Ising model on the square bilayer, with J₁, J₁′, J₂ and J₂′

The infinite square bilayer consists of the integer points (x, y, z) with z = 0 or 1, with metric R² = x² + y² + z². Each site has a spin σ = ±1, and H = Σ J σᵢσⱼ, counting each pair once, with couplings labelled by symmetry class.

class | R² | example | pairs per site
1 | 1 | (0,0,0) to (1,0,0), Δz = 0 | 2
1′ | 1 | (0,0,0) to (0,0,1), Δz = ±1 | 1/2
2 | 2 | (0,0,0) to (1,0,1), Δz = ±1 | 2
2′ | 2 | (0,0,0) to (1,1,0), Δz = 0 | 2

Bound the ground-state energy per site, E₀, for (J₁, J₁′, J₂, J₂′) = (4, 3, 3, 3), (3, −2, 2, 2), (12, −13, −3, 8) and (4, −1, −1, 1).

With spatial averages C = ⟨σᵢσⱼ⟩, the energy per site is E = 2J₁C₁ + (1/2)J₁′C₁′ + 2J₂C₂ + 2J₂′C₂′. An inequality that holds in every state of a small cluster can be averaged over all the cluster's symmetry images. That makes it a linear constraint on these moments in any configuration, periodic or not. Below, a, b, c, … are the values on a cluster's sites, in order, and brackets give the classes of their pairs. Each step adds a constraint that the last optimum violates, and minimizes E again. The steps were picked from a wider search, with the final certificate known.

For (4, 3, 3, 3), E = 8C₁ + (3/2)C₁′ + 6C₂ + 6C₂′. Term by term, E ≥ −43/2 at the moments (C₁, C₁′, C₂, C₂′) = (−1, −1, −1, −1).
On the right triangle a (0,0,0), b (1,0,0), c (0,1,0) [ab, ac in class 1; bc in 2′], ⟨(a+b+c)²⟩ = 3 + 4C₁ + 2C₂′ ≥ 1, as the sum is odd, so L₁ = 1 + 2C₁ + C₂′ ≥ 0. It was −2 at the last optimum; now linear programming gives E ≥ −27/2 at (0, −1, −1, −1).
On the equilateral triangle a (1,0,0), b (0,1,0), c (0,0,1) [ac, bc in 2; ab in 2′], (a+b+c)² ≥ 1 gives L₂ = 1 + 2C₂ + C₂′ ≥ 0. It was −2; now E ≥ −19/2 at (−1, −1, −1, 1).
On (0,0,0), (1,0,0), (0,0,1) [ab in 1; ac in 1′; bc in 2], (a+b+c)² ≥ 1 gives L₃ = 1 + C₁ + C₁′ + C₂ ≥ 0. It was −2; now E ≥ −15/2 at (0, −1, 0, −1).
The certificate is E + 15/2 = (7/2)L₁ + (5/2)L₂ + L₃ + (1/2)(1 + C₁′), in which no term is negative. From above, a search of periodic cells suggests σ = −1 only where y + z ≡ 0 mod 2 (4-site cell). Per cell 4 of 8, 2 of 2, 4 of 8 and 8 of 8 pairs are antiparallel, which matches the optimum, so E₀ = −15/2.
Relative to the ordering energy (a uniformly random configuration’s energy minus this one’s), 15/2, the gap went 187%, 80%, 27%, 0, and dropping one constraint reopens it to 87% (L₁), 60% (L₂) or 27% (L₃). For general couplings the multipliers are (J₁ − J₂ + 2J₂′)/2 on L₁, (J₂ + 2J₂′ − J₁)/2 on L₂, J₁ + J₂ − 2J₂′ on L₃ and (J₁′ + 4J₂′ − 2J₁ − 2J₂)/2 on (1 + C₁′). Varying J₂ alone, the proof holds for 2 ≤ J₂ ≤ 7/2. Above 7/2 the structure is beaten by σ = −1 only where x + y ≡ 0 mod 2 (4-site cell), with moments (−1, 1, −1, 1).

For (3, −2, 2, 2), E = 6C₁ − C₁′ + 4C₂ + 4C₂′. With L₁ to L₃, E ≥ −7 at (−1, 1, −1, 1).
The certificate is E + 7 = 3L₁ + L₂ + (1 − C₁′) + 2(1 + C₂). Take σ = −1 only where x + y ≡ 0 mod 2 (4-site cell). Per cell 8 of 8, 0 of 2, 8 of 8 and 0 of 8 pairs are antiparallel, which matches the optimum, so E₀ = −7.
Relative to the ordering energy, 7, dropping one constraint reopens the gap to 57% (L₁) or 29% (L₂). The simpler choice of σ = −1 only where z ≡ 1 mod 2 (2-site cell) has moments (1, −1, −1, 1), so the certificate's nonzero terms are L₁ = 4 and 1 − C₁′ = 2, and it lies 3·4 + 2 = 14 above the lower bound.

For (12, −13, −3, 8), E = 24C₁ − (13/2)C₁′ − 6C₂ + 16C₂′. With L₁ to L₃, E ≥ −57/2 at (0, 1, 1, −1).
On the sites of L₃, (a+b−c)² ≥ 1 gives L₄ = 1 + C₁ − C₁′ − C₂ ≥ 0. It was −1; now E ≥ −45/2 at (0, 1, 0, −1).
The certificate is E + 45/2 = 9L₁ + 6L₄ + (1/2)(1 − C₁′) + 7(1 + C₂′). Take σ = −1 only where y ≡ 0 mod 2 (4-site cell). Per cell 4 of 8, 0 of 2, 4 of 8 and 8 of 8 pairs are antiparallel, which matches the optimum, so E₀ = −45/2.
Relative to the ordering energy, 45/2, the gap went 27%, 0, and dropping one constraint reopens it to 78% (L₁) or 27% (L₄). For general couplings the multipliers are J₁ + J₂ on L₁, −2J₂ on L₄, (4J₂ − J₁′)/2 on (1 − C₁′) and 2J₂′ − J₁ − J₂ on (1 + C₂′). Varying J₂ alone, the proof holds for −13/4 ≤ J₂ ≤ 0.

For (4, −1, −1, 1), E = 8C₁ − (1/2)C₁′ − 2C₂ + 2C₂′. With L₁ to L₄, E ≥ −15/2 at (−1, −1, 1, 1).
The certificate is E + 15/2 = 2L₁ + (1/2)L₄ + (7/2)(1 + C₁) + (3/2)(1 − C₂). Take σ = −1 only where x + y + z ≡ 0 mod 2 (4-site cell). Per cell 8 of 8, 2 of 2, 0 of 8 and 0 of 8 pairs are antiparallel, which matches the optimum, so E₀ = −15/2.
Relative to the ordering energy, 15/2, dropping one constraint reopens the gap to 53% (L₁) or 13% (L₄). As C₁′ = −1 − L₄ + (1 + C₁) + (1 − C₂), and C₁′ ≥ −1 always, any configuration within ε of E₀ has −1 ≤ C₁′ ≤ −1 + (2/3)ε.

The searches whose results were kept took under 0.01 s, with candidate clusters and inequalities already listed.